Bound states of a network with six attractive vertices and one lead

The wires are AB, BC, BE of length 2; AD, CF, DF of length 3. A half-infinite lead starts at B. A continuous ψ has the energy ∫ψ′² + Σαψ(vertex)², with α = −3/2 at A and D; α = −1 at B, C and F; α = −1/2 at E. Count the levels λ = −κ² below the continuum, and bound them.

Bounds on λ and κ are rounded outwards (lower ones down, upper ones up), and for the supersolution κ coth κℓ is rounded down and κ/sinh κℓ up. Percentages and factors come from the printed bounds, and are rounded up.

For given vertex values, named after the vertices, the least energy is approached with ψ linear on the wires and nearly constant on the leads:

−2A²/3 + B²/2 − C²/6 − 5D²/6 − F²/3 − AB − 2AD/3 − BC − BE − 2CF/3 − 2DF/3
= −(2/3)(A + 3B/4 + D/2)² − (1/6)(C + 3B + 2F)² − (2/3)(D − 3B/8 + F/2)² + (1/2)(F + 7B/4)² + (15/16)(B − 8E/15)² − (4/15)E².

With four negative squares, there are exactly four negative levels.

Cutting every wire at its midpoint lowers all levels, and forcing ψ = 0 at a vertex's neighbours raises the lowest. Either way, each attractive vertex is left at the centre of a star, whose κ solves one equation.

vertex | cut star | pinned star
A | κ[tanh(κ) + tanh(3κ/2)] = 3/2, κ ≤ 0.93 | κ[coth(2κ) + coth(3κ)] = 3/2, κ ≥ 0.692
B | κ[1 + 3 tanh(κ)] = 1, κ ≤ 0.445 | unbound: Σ1/ℓ = 3/2 ≥ 1
C | κ[tanh(κ) + tanh(3κ/2)] = 1, κ ≤ 0.714 | κ[coth(2κ) + coth(3κ)] = 1, κ ≥ 0.323
D | κ[2 tanh(3κ/2)] = 3/2, κ ≤ 0.87 | κ[2 coth(3κ)] = 3/2, κ ≥ 0.731
E | κ[tanh(κ)] = 1/2, κ ≤ 0.772 | unbound: Σ1/ℓ = 1/2 ≥ 1/2
F | κ[2 tanh(3κ/2)] = 1, κ ≤ 0.661 | κ[2 coth(3κ)] = 1, κ ≥ 0.429

So −0.865 ≤ λ₁ ≤ −0.534.

For given vertex values, the least energy plus κ²∫ψ² is a quadratic form. Its matrix Q has the diagonal α + κ×(leads) + Σκ coth κℓ and the off-diagonals −κ/sinh κℓ. At κ = 0.82, (κ coth κℓ, κ/sinh κℓ) is (0.884, 0.331) for ℓ = 2; (0.832, 0.142) for ℓ = 3. Rounded down and applied to (52, 9, 7, 58, 8, 14), Q gives

A: 0.216×52 − 0.331×9 − 0.142×58 = 0.017
B: 2.472×9 − 0.331×(52 + 7 + 8) = 0.071
C: 0.716×7 − 0.331×9 − 0.142×14 = 0.045
D: 0.164×58 − 0.142×(52 + 14) = 0.14
E: 0.384×8 − 0.331×9 = 0.093
F: 0.664×14 − 0.142×(7 + 58) = 0.066

Such a positive vector with no negative row (a supersolution) makes Q positive semidefinite, so λ₁ ≥ −0.6724. In general Q has one negative pivot for each level below −κ². Take the pivots from A to F.

At κ = 0.819 they are 0.214, 1.96, 0.659, 0.043, 0.285, 0.028, and at 0.818 the negative one is F's −0.049, so −0.6708 ≤ λ₁ ≤ −0.6691.
At κ = 0.661 they are −0.051, 4.75, 0.418, 0.119, 0.114, 0.0039, and at 0.66 the negative ones are A's −0.053 and F's −0.020, so −0.4370 ≤ λ₂ ≤ −0.4356.
At κ = 0.563 they are −0.202, 2.47, 0.231, −0.164, 0.161, 0.0051, and at 0.562 the negative ones are A's −0.20, D's −0.17 and F's −0.0019, so −0.3170 ≤ λ₃ ≤ −0.3158.
At κ = 0.357 they are −0.466, 1.56, −0.102, −0.415, 0.130, 0.0044, and at 0.356 the negative ones are A's −0.47, C's −0.10, D's −0.42 and F's −0.0044, so −0.12745 ≤ λ₄ ≤ −0.12673.

Against those upper bounds, κ² of the deepest cut stars overstates the binding energies by at most 30%, 74%, 89% and a factor of 4.1, and the supersolution, with κ set just above the numerical ground state's, overstates the first by at most 0.50%.

With R the inverse of the zero-energy form's matrix, changing one α by −1/Rᵥᵥ makes that form singular, and a level passes through zero.

vertex | α | Rᵥᵥ | the count becomes
A | −3/2 | −7/4 | 3 for α ≥ −13/14 ≈ −0.929
B | −1 | 0 | 4 for every α
C | −1 | 2 | 5 for α < −3/2
D | −3/2 | −1 | 3 for α ≥ −1/2
E | −1/2 | −15/4 | 3 for α ≥ −7/30 ≈ −0.233
F | −1 | 2 | 5 for α < −3/2